Is the CCSD density matrix that of any state? The pentadienyl cation (C₅H₇⁺) with C2–H3 and C4–H5 at 2.2 Å, (10e, 10o)

The model geometry is planar C2v, with these bond lengths in Å: C1–C2, C4–C5 1.36; C2–C3, C3–C4 1.40; C1–H1, C5–H7 1.08; C1–H2, C5–H6 1.08; C2–H3, C4–H5 1.08; C3–H4 1.09. Angles: C4–C3–C2 124°, C1–C2–C3 122°, H3–C2–C3 118°, H1–C1–C2 121°, H2–C1–C2 122°. Dihedrals: C4–C3–C2–C1 180°, H1–C1–C2–C3 180°. From there C2–H3 and C4–H5 are set to 2.2 Å, the pieces moving rigidly. H is the Coulomb Hamiltonian of 10 electrons in the 10 natural orbitals of a ¹A₁ CASSCF/6-31G solution, with 13 inner orbitals (7 a₁, 1 a₂, 5 b₂) kept full. This finite model is defined by its integrals in double precision, and its lower bounds say nothing about the continuum.

Orbitals (C2v labels; main atomic weights):
1 (a₁): σ(C2–C3, C3–C4); C2/C4 2p 35%, C3 2s 26%, C3 2p 22%
2 (b₂): σ(C2–C3, C3–C4); C3 2p 50%, C2/C4 2p 33%
3 (b₁): π(C–C); C2/C4 2p 48%, C3 2p 34%
4 (a₁): σ(C2–H3, C4–H5); H3/H5 1s 52%, C2/C4 2p 37%
5 (b₂): σ(C2–H3, C4–H5); C2/C4 2p 42%, H3/H5 1s 41%
6 (a₁): σ*(C2–H3, C4–H5); H3/H5 1s 48%, C2/C4 2p 38%
7 (b₂): σ*(C2–H3, C4–H5); H3/H5 1s 58%, C2/C4 2p 28%
8 (b₁): π*(C2–C3, C3–C4); C3 2p 64%, C2/C4 2p 20%
9 (a₁): σ*(C2–C3, C3–C4); C2/C3/C4 2p 45%, C3 2s 34%
10 (b₂): σ*(C2–C3, C3–C4); C3 2p 43%, C2/C4 2p 34%

The determinant Φ with occupations |2222200000⟩ lies at −192.6287 hartree. E is H's lowest singlet eigenvalue, in millihartree (mEh) from there, and −E will be called the correlation energy. Which positivity conditions do the CCSD moments break, and does that take the CCSD energy below E?

Energy bounds are rounded outwards (lower ones down, upper ones up), and the Hartree–Fock, MP2, CCSD and CCSD(T) energies towards E. The bounds' gaps, and the percentages that follow, come from the printed numbers.

⟨H⟩ is linear in the one- and two-electron density matrices (the moments), so its minimum under conditions that every state obeys is a lower bound, here certified in interval arithmetic. The minimizing moments are called the optimum. With annihilators a, occupations n = a†a and their total N, ⟨B†B⟩ ≥ 0 for any linear combination B of monomials aa (D), a†a† (Q) or a†a (G). For aaa (T1) or a†aa (T2), the three-electron terms cancel in ⟨B†B + BB†⟩ ≥ 0. The moments are spin-invariant, and obey the sum rules ⟨X(N − 10)⟩ = ⟨XS_z⟩ = 0 for X = 1 or a†a.

Full CI (5,068 ¹A₁ functions) gives a state Ψ with the leading weights |2222200000⟩ 0.695, |2221111000⟩ 0.123, |2222020000⟩ 0.037, |2222002000⟩ 0.032, |2220220000⟩ 0.027, |2220202000⟩ 0.027. Ψ proves E ≤ −215.758 and is numerically exact, so a lower bound's gap to that is its own slack. MP2, CCSD (iterated from the CISD amplitudes) and CCSD(T) are floating-point values for the same H, on the restricted Hartree–Fock solution that Φ relaxes to. Its HOMO–LUMO gap is 0.41 hartree. In mEh from Φ, it lies at −2.610, MP2 at −129.907, CCSD at −213.059 and CCSD(T) at −215.424.

The CCSD moments are symmetrized matrix elements between its left (Λ) and right states. They obey the sum rules and give its energy, but since the two states differ, squares need not be positive. Like the optima, they are uncertified. In this selection, n with no arrow counts both spins, and S is an orbital's spin.
rounded mean of | Ψ | CCSD | DQG+T1+T2 | DQG
n₁ | 1.984 | 1.985 | 1.984 | 1.978
n₂ | 1.981 | 1.982 | 1.981 | 1.977
n₃ | 1.968 | 1.971 | 1.967 | 1.958
n₄ | 1.712 | 1.717 | 1.711 | 1.710
n₅ | 1.679 | 1.684 | 1.679 | 1.674
n₆ | 0.311 | 0.309 | 0.311 | 0.317
n₇ | 0.298 | 0.291 | 0.299 | 0.299
n₈ | 0.033 | 0.030 | 0.034 | 0.045
n₉ | 0.017 | 0.017 | 0.018 | 0.022
n₁₀ | 0.016 | 0.015 | 0.016 | 0.019
a†₆↑a†₆↓a₅↓a₅↑ | −0.191 | −0.205 | −0.190 | −0.216
a†₇↑a†₇↓a₅↓a₅↑ | −0.179 | −0.165 | −0.180 | −0.186
a†₇↑a†₇↓a₄↓a₄↑ | −0.170 | −0.182 | −0.169 | −0.204
S₆·S₇ | −0.095 | −0.110 | −0.095 | −0.063
S₄·S₆ | −0.008 | −0.012 | −0.008 | −0.024

An eigenvalue is the least value of a condition's mean square over B with coefficients of norm 1. For the CCSD moments:
condition | eigenvalue | its operator B
D | −0.00087 | 0.92 a₇↓a₇↑ − 0.28 a₆↓a₆↑ + 0.15 a₄↓a₄↑ + 0.11 a₅↓a₅↑ + …
Q | −0.0014 | 0.95 a†₄↑a†₄↓ + 0.18 a†₇↑a†₇↓ − 0.16 a†₅↑a†₅↓ + 0.13 a†₆↑a†₆↓ + …
G | −0.0022 | 0.63 a†₄↑a₇↑ + 0.63 a†₄↓a₇↓ + 0.19 a†₅↑a₆↑ + 0.19 a†₅↓a₆↓ + 0.17 a†₇↑a₄↑ + …
T1 | −0.00007 | 0.48 a₇↑a₆↓a₄↑ − 0.46 a₆↓a₆↑a₅↑ − 0.37 a₇↑a₅↓a₅↑ − 0.37 a₇↓a₆↑a₄↑ − 0.36 a₇↓a₇↑a₅↑ + …
T2 | −0.012 | 0.32 n₆↓a₅↑ + 0.31 n₇↑a₅↑ + 0.31 n₆↑a₅↑ + 0.29 n₇↓a₅↑ − 0.28 a†₅↓a₆↓a₆↑ + …

CCSD violates D, for example on orbitals 4 [σ(C2–H3, C4–H5)] and 6, 7 [σ*(C2–H3, C4–H5)]. Take B₁ = a₄↓a₄↑, B₂ = a₆↓a₆↑ and B₃ = a₇↓a₇↑.
rounded mean of | Ψ | CCSD
B₁†B₁ = n₄↑n₄↓ | 0.7908 | 0.7836
B₂†B₂ = n₆↑n₆↓ | 0.0902 | 0.0791
B₃†B₃ = n₇↑n₇↓ | 0.0840 | 0.0702
B₁†B₂ = a†₄↑a†₄↓a₆↓a₆↑ | −0.1702 | −0.1562
B₁†B₃ = a†₄↑a†₄↓a₇↓a₇↑ | −0.1703 | −0.1819
B₂†B₃ = a†₆↑a†₆↓a₇↓a₇↑ | 0.0636 | 0.0736
For B = B₁ − 8B₂ + 11B₃, the last column gives ⟨B†B⟩ = 0.7836 + 64×0.0791 + 121×0.0702 + 16×0.1562 − 22×0.1819 − 176×0.0736 = −0.1160, against 4.5106 in Ψ.

CCSD violates Q, for example on orbitals 4 [σ(C2–H3, C4–H5)] and 6, 7 [σ*(C2–H3, C4–H5)]. Take B₁ = a†₇↑a†₇↓, B₂ = a†₆↑a†₆↓ and B₃ = a†₄↑a†₄↓.
rounded mean of | Ψ | CCSD
B₁†B₁ = (1−n₇↑)(1−n₇↓) = 1 − n₇↑ − n₇↓ + n₇↑n₇↓ | 0.7857 | 0.7793
B₂†B₂ = (1−n₆↑)(1−n₆↓) = 1 − n₆↑ − n₆↓ + n₆↑n₆↓ | 0.7790 | 0.7703
B₃†B₃ = (1−n₄↑)(1−n₄↓) = 1 − n₄↑ − n₄↓ + n₄↑n₄↓ | 0.0792 | 0.0665
B₁†B₂ = a₇↓a₇↑a†₆↑a†₆↓ = a†₆↑a†₆↓a₇↓a₇↑ | 0.0636 | 0.0736
B₁†B₃ = a₇↓a₇↑a†₄↑a†₄↓ = a†₄↑a†₄↓a₇↓a₇↑ | −0.1703 | −0.1819
B₂†B₃ = a₆↓a₆↑a†₄↑a†₄↓ = a†₄↑a†₄↓a₆↓a₆↑ | −0.1702 | −0.1562
For B = B₁ + B₂ + 5B₃, the last column gives ⟨B†B⟩ = 0.7793 + 0.7703 + 25×0.0665 + 2×0.0736 − 10×0.1819 − 10×0.1562 = −0.0217, against 0.2669 in Ψ.

CCSD violates G, for example on orbitals 4, 5 [σ(C2–H3, C4–H5)] and 6, 7 [σ*(C2–H3, C4–H5)]. Take B₁ = a†₆↑a₄↓, B₂ = a†₇↑a₅↓ and B₃ = a†₄↑a₆↓.
rounded mean of | Ψ | CCSD
B₁†B₁ = n₄↓(1−n₆↑) = n₄↓ − n₄↓n₆↑ | 0.7813 | 0.7663
B₂†B₂ = n₅↓(1−n₇↑) = n₅↓ − n₅↓n₇↑ | 0.7765 | 0.7623
B₃†B₃ = (1−n₄↑)n₆↓ = n₆↓ − n₄↑n₆↓ | 0.0811 | 0.0622
B₁†B₂ = a†₄↓a₆↑a†₇↑a₅↓ = −a†₄↓a†₇↑a₆↑a₅↓ | 0.0601 | 0.0641
B₁†B₃ = a†₄↓a₆↑a†₄↑a₆↓ = −a†₄↑a†₄↓a₆↓a₆↑ | 0.1702 | 0.1562
B₂†B₃ = a†₅↓a₇↑a†₄↑a₆↓ = a†₄↑a†₅↓a₇↑a₆↓ | 0.1708 | 0.1676
For B = B₁ + B₂ − 5B₃, the last column gives ⟨B†B⟩ = 0.7663 + 0.7623 + 25×0.0622 + 2×0.0641 − 10×0.1562 − 10×0.1676 = −0.0262, against 0.2955 in Ψ.

The lower bounds L are:
conditions | L | gap over −E | seconds
DQ | −2328.996 | 979% | 0.3
DQG | −229.765 | 6.5% | 0.4
DQG+T1 | −221.756 | 2.8% | 1.0
DQG+T1+T2 | −216.310 | 0.26% | 9.1
Each comes with an identity ⟨H⟩ − L = a sum of squares, which holds for any moments that obey the sum rules. Split by condition, the certificates found give, in mEh:
certificate | moments | D | Q | G | T1 | T2 | rounding | ⟨H⟩ − L
DQ | Ψ | 1067.468 | 1045.768 | – | – | – | 0.002 | 2113.238
DQ | CCSD | 1070.533 | 1045.404 | – | – | – | 0.000 | 2115.937
DQG | Ψ | 1.791 | 1.439 | 10.777 | – | – | 0.000 | 14.007
DQG | CCSD | 1.775 | 1.482 | 13.450 | – | – | −0.001 | 16.706
DQG+T1 | Ψ | 0.446 | 0.136 | 2.314 | 3.101 | – | 0.001 | 5.998
DQG+T1 | CCSD | 0.480 | 0.219 | 4.744 | 3.255 | – | −0.001 | 8.697
DQG+T1+T2 | Ψ | 0.004 | 0.012 | 0.192 | 0.007 | 0.336 | 0.001 | 0.552
DQG+T1+T2 | CCSD | 0.027 | 0.071 | 0.927 | 0.074 | 2.152 | 0.000 | 3.251

CCSD is at least 2.699 mEh above E (about 1.3% of −E), although no state has its moments. CCSD(T) is at least 0.334 mEh above E (about 0.15% of −E). MP2 is at least 85.851 mEh above E (about 40% of −E).